A renormalized lower bound for the XZ chain in a field

Each site n ∈ ℤ has a spin ½, with Pauli matrices Xₙ, Yₙ, Zₙ, and

H = Σₙ [−XₙXₙ₊₁ + 1.5 ZₙZₙ₊₁ − 1.5 Zₙ].

Bound the ground-state energy per site, e, by consistent marginals that a matrix-product tensor compresses.

Bounds are rounded outwards (lower ones down, upper ones up). Gaps come from the printed numbers.

Take the matrix-product state with A(↑) = [[8, −4], [4, −1]] and A(↓) = [[7, 5], [−5, −4]]. On the entries 11, 12, 22 of a symmetric M, its transfer map M → ΣAMAᵀ is [[113, 6, 41], [−3, −77, −16], [41, 32, 17]], with leading eigenvalue 127.45. Contracting with the left and right fixed points [[0.736, 0.031], [0.031, 0.264]] and [[0.736, −0.031], [−0.031, 0.264]] (shown rounded) gives ⟨XₙXₙ₊₁⟩ = 0.5753, ⟨ZₙZₙ₊₁⟩ = −0.5802 and ⟨Zₙ⟩ = 0.1355, so e ≤ −1.6488. Bond dimension χ = 48 gives e ≤ −1.6959. The best product state found has −1.5000, which puts the correlation energy at about 0.1959. Gaps to −1.6959, in brackets below, are fractions of that.

Minimizing the energy over density matrices of a window whose left and right marginals agree gives e ≥ −2.50001 on 2 sites (410%), −1.871 on 3 (89%), −1.809 on 4 (58%), −1.737 on 5 (21%), −1.727 on 6 (16%), −1.725 on 7 (15%) and −1.717 on 8 (11%), the last in 9 s.

Beyond six sites, keep only ω = (1⊗W⊗1)ρ(1⊗W⊗1)ᵀ, of side 4χ², where W sends the inner spins to the product of their matrices: ↑↑ → [[48, −28], [28, −15]], ↑↓ → [[76, 56], [33, 24]], ↓↑ → [[76, −33], [−56, 24]], ↓↓ → [[24, 15], [−15, −9]], and so on. If R and L multiply in one more spin's matrix on the right and on the left, the next length's ω′ ⪰ 0 has tr_right ω′ = (1⊗R)ω(1⊗R)ᵀ and tr_left ω′ = (L⊗1)ω(L⊗1)ᵀ. The state is also averaged over the rotation by π about z, which the six-site ρ must respect. The true state meets all these conditions whatever the tensor, so each entry below is a lower bound on e. A column ends when it stalls, closes the gap or reaches a preset length.

sites | side of ρ | the tensor above | a χ = 3 tensor with energy −1.680 | a χ = 4 tensor with energy −1.6911
8 | 256 | −1.719 (12%), 0.09 s | −1.717 (11%), 0.2 s | −1.717 (11%), 2 s
12 | 4096 | −1.713 (8.7%), 0.1 s | −1.707 (5.7%), 0.8 s | −1.7058 (5.1%), 8 s
16 | 65536 | −1.712 (8.2%), 0.2 s | −1.7025 (3.4%), 1 s | −1.7008 (2.5%), 14 s
24 | 2²⁴ | −1.711 (7.7%), 0.3 s | −1.7016 (2.9%), 3 s | −1.6995 (1.8%), 30 s
32 | 2³² | −1.711 (7.7%), 0.5 s | −1.7014 (2.8%), 4 s | not run

Compression leaves a gap of 0.0036 at best in this table, 5.9 times smaller than the 0.0211 of eight full sites. A random χ = 2 tensor gives −1.717 (11%) on 12 sites. Altogether −1.6995 ≤ e ≤ −1.6959. The lower bound comes from the table's entry for 24 sites and χ = 4, and the upper from the state with χ = 48, by separate certificates that are not printed.

uncertified mean | optimum on 24 sites, χ = 4 | a trial state of large χ
XₙXₙ₊₁ | 0.5023 | 0.4955
ZₙZₙ₊₁ | −0.7097 | −0.7122
Zₙ | 0.0884 | 0.0881